The spectral gap from a supersymmetric partner

(a) On the line let W = x³ + 3x² + 3x and H₋ = −d²/dx² + W² − W′. Bound the gap Δ above its ground state.
(b) As in (a), with W = 2x³ + 3x² + 3x.

Bounds are rounded outwards (lower ones down, upper ones up). Percentages come from the rounded numbers as printed.

(a) With Q = d/dx + W, H₋ = Q†Q annihilates the normalizable exp(−∫W). QQ† has the same spectrum without that zero, so Δ is the lowest level of H = QQ† = −d²/dx² + V, with V = W² + W′. Here V = x⁶ + 6x⁵ + 15x⁴ + 18x³ + 12x² + 6x + 3.

The Bakry–Émery bound Δ ≥ inf 2W′ says nothing, as 2W′ = 6x² + 12x + 6 gets down to 0.

For real w(x), integrating ‖ψ′ + wψ‖² by parts gives H = A†A + U, with A = d/dx + w and U = V + w′ − w². As A†A ≥ 0, Δ ≥ inf U, and a number lies under U if the difference can be written with no negative term.

With w = ax², U = x⁶ + 6x⁵ + (15 − a²)x⁴ + 18x³ + 12x² + (2a + 6)x + 3, and inf U is largest near a = −0.617. For w = −x²/2,
  w′ = −x and w² = x⁴/4
  U = x⁶ + 6x⁵ + 59x⁴/4 + 18x³ + 12x² + 5x + 3
  U − 7/4 = (x + 1)²[x²(x + 2)² + (5/4)(x + 1)² + x²/2] ≥ 0
so Δ ≥ 7/4 = 1.75.

With w = bx + a, U = x⁶ + 6x⁵ + 15x⁴ + 18x³ + (12 − b²)x² + (6 − 2ab)x − a² + b + 3, and inf U is largest near a = 1.44 and b = 1.63. For w = 19x/12 + 17/12,
  w′ = 19/12 and w² = 361x²/144 + 323x/72 + 289/144
  U = x⁶ + 6x⁵ + 15x⁴ + 18x³ + 1367x²/144 + 109x/72 + 371/144
  U − 39/16 = (x + 5/4)²[(x² + 7x/4 + 1/8)² + (11/8)(x + 3/22)² + 313/6930] + (459/8960)(x + 5/18)² ≥ 0
so Δ ≥ 39/16 > 2.437.

No orthogonality is needed for an upper bound on the partner. Take ψ = φ = e^(−9(x + 5/6)²/8), so that ψ′/φ = −9x/4 − 15/8. Averaging over the normalized φ², x is Gaussian with mean −5/6 and variance 2/9, so ⟨x⟩ = −5/6, ⟨x²⟩ = 11/12, ⟨x³⟩ = −245/216, ⟨x⁴⟩ = 2017/1296, ⟨x⁵⟩ = −5975/2592 and ⟨x⁶⟩ = 170305/46656. Then
  kinetic = ⟨81x²/16 + 135x/16 + 225/64⟩ = 297/64 − 225/32 + 225/64 = 9/8
  potential = ⟨x⁶ + 6x⁵ + 15x⁴ + 18x³ + 12x² + 6x + 3⟩ = 170305/46656 − 5975/432 + 10085/432 − 245/12 + 11 − 5 + 3 = 81529/46656
and Δ ≤ 9/8 + 81529/46656 < 2.873.

So 2.437 ≤ Δ ≤ 2.873, a gap of 15% of Δ itself. Numerically (uncertified) Δ ≈ 2.8371. On the same scale the lower bounds 1.750 and 2.437 miss it by 38% and 14%, and the upper by 1.3%.

(b) Here V = 4x⁶ + 12x⁵ + 21x⁴ + 18x³ + 15x² + 6x + 3.

As H = H₋ + 2W′ and
  2W′ − 3 = 12x² + 12x + 3 = 12(x + 1/2)² ≥ 0
the Bakry–Émery bound is Δ ≥ 3.

With w = ax, U = 4x⁶ + 12x⁵ + 21x⁴ + 18x³ + (15 − a²)x² + 6x + a + 3, and inf U is largest near a = 1.81. For w = 2x,
  w′ = 2 and w² = 4x²
  U = 4x⁶ + 12x⁵ + 21x⁴ + 18x³ + 11x² + 6x + 5
  U − 27/8 = (x + 1/2)²[4x²(x + 1)² + 2(x + 1)² + 6x²] + 2(x + 3/4)² ≥ 0
so Δ ≥ 27/8 = 3.375.

Take ψ = φ = e^(−2(x + 1/3)²), so that ψ′/φ = −4x − 4/3. Averaging over the normalized φ², x is Gaussian with mean −1/3 and variance 1/8, so ⟨x⟩ = −1/3, ⟨x²⟩ = 17/72, ⟨x³⟩ = −35/216, ⟨x⁴⟩ = 739/5184, ⟨x⁵⟩ = −1999/15552 and ⟨x⁶⟩ = 49247/373248. Then
  kinetic = ⟨16x² + 32x/3 + 16/9⟩ = 34/9 − 32/9 + 16/9 = 2
  potential = ⟨4x⁶ + 12x⁵ + 21x⁴ + 18x³ + 15x² + 6x + 3⟩ = 49247/93312 − 1999/1296 + 5173/1728 − 35/12 + 85/24 − 2 + 3 = 336293/93312
and Δ ≤ 2 + 336293/93312 < 5.604.

So 3.375 ≤ Δ ≤ 5.604, a gap of 40% of Δ itself. Numerically (uncertified) Δ ≈ 5.5640. On the same scale the lower bounds 3.000 and 3.375 miss it by 46% and 39%, and the upper by 0.72%.